A particle in a convex octagon

The vertices are A(0, 0), B(3, 0), C(7, 1), D(7, 3), E(5, 5), F(4, 5), G(1, 3) and H(0, 2). Bound the lowest eigenvalue λ of the continuum −∇² with hard walls.

Bounds are rounded outwards (lower ones down, upper ones up), and mean energies are rounded up. Gaps and errors come from the printed bounds.

Each side has a linear function d that vanishes on it, and a point's distance from it is d/|∇d|.

side | function | length | value at (4, 5/2) | length/distance
AB | d₁ = y | 3 | 5/2 | 6/5
BC | d₂ = 4y + 3 − x | √17 | 9 | 17/9
CD | d₃ = 7 − x | 2 | 3 | 2/3
DE | d₄ = 10 − x − y | 2√2 | 7/2 | 8/7
EF | d₅ = 5 − y | 1 | 5/2 | 2/5
FG | d₆ = 2x + 7 − 3y | √13 | 15/2 | 26/15
GH | d₇ = x + 2 − y | √2 | 7/2 | 4/7
HA | d₈ = x | 2 | 4 | 1/2

The area is S = 25.5, the perimeter P = 19.971, and the last column adds up to Q = 8.1032. As d₂ + d₄ + d₆ = 20, the inradius is R ≤ 20/(√17 + √2 + √13) ≤ 2.188. With j = 2.4048255… the first zero of J₀, the classical inequalities for convex regions give:

name | inequality | bound
Hersch | λ ≥ (π/2R)² | 0.5154
Makai | λ ≥ (πP/4S)² | 0.3783
Faber–Krahn | λ ≥ πj²/S | 0.7124
Pólya–Szegő | λ ≤ j²Q/2S | 0.9189
Pólya | λ ≤ (πP/2S)² | 1.514

Next, |∇ψ|² = (1/10)(∂xψ − 3∂yψ)² + (1/10)(3∂xψ + ∂yψ)². The longest chords in these directions are (19/13)×(1, −3) (between F and (71/13, 8/13)) and (7/3)×(3, 1) (between D and (0, 2/3)). On a chord t×v, the squared derivative along v costs at least π²/t², so λ ≥ π²(169/3610 + 9/490) ≥ 0.6433.

Barta's bound is the infimum of −∇²φ/φ for a positive φ. With φ = d₁^0.2 d₂^0.8 d₃^0.7 d₄^0.4 d₅^0.1 d₆^0.9 d₇^0.1 d₈^0.5 that ratio is

0.16/d₁² + 2.72/d₂² + 0.21/d₃² + 0.48/d₄² + 0.09/d₅² + 1.17/d₆² + 0.18/d₇² + 0.25/d₈² − 1.28/(d₁d₂) + 0.16/(d₁d₄) + 0.04/(d₁d₅) + 1.08/(d₁d₆) + 0.04/(d₁d₇) − 1.12/(d₂d₃) + 1.92/(d₂d₄) + 0.64/(d₂d₅) + 20.16/(d₂d₆) + 0.8/(d₂d₇) + 0.8/(d₂d₈) − 0.56/(d₃d₄) + 2.52/(d₃d₆) + 0.14/(d₃d₇) + 0.7/(d₃d₈) − 0.08/(d₄d₅) − 0.72/(d₄d₆) + 0.4/(d₄d₈) − 0.54/(d₅d₆) − 0.02/(d₅d₇) − 0.9/(d₆d₇) − 1.8/(d₆d₈) − 0.1/(d₇d₈).

Exact Bernstein coefficients on 19 triangles show it to be at least 0.597. At (4.1, 2.6), where d = (2.6, 9.3, 2.9, 3.3, 2.4, 7.4, 3.5, 4.1), it is 0.5993. This bound is below Faber–Krahn's.

Crouzeix–Raviart elements prove λ₂ ≥ 1.59, so Temple's bound is mean − variance/(1.59 − mean). The trial states are d₁d₂d₃d₄d₅d₆d₇d₈ times a polynomial. The mean energy and variance below belong to the polynomial that is best for Temple, and Rayleigh's upper bound has its own.

degree | terms | mean | variance | Temple | Rayleigh | gap/Rayleigh | time
0 | 1 | 1.041 | 1.10 | no bound | 1.041 | – | 9 ms
1 | 3 | 1.0280 | 0.802 | no bound | 0.9868 | – | 10 ms
2 | 6 | 0.9654 | 0.611 | no bound | 0.8978 | – | 10 ms
4 | 15 | 0.9713 | 0.45692 | 0.2327 | 0.8630 | 73% | 20 ms
6 | 28 | 0.9826 | 0.35197 | 0.4031 | 0.8519 | 53% | 40 ms
8 | 45 | 0.9746 | 0.2803 | 0.5191 | 0.8482 | 39% | 60 ms

Lehmann–Goerisch with 971 quintic finite-element functions gives 0.8450247 ≤ λ ≤ 0.8450259. Measured from the latter, Temple's error at degree 8 is about 100 times Rayleigh's. At G, with 168.7°, ψ grows as r^1.07, but these polynomials as r².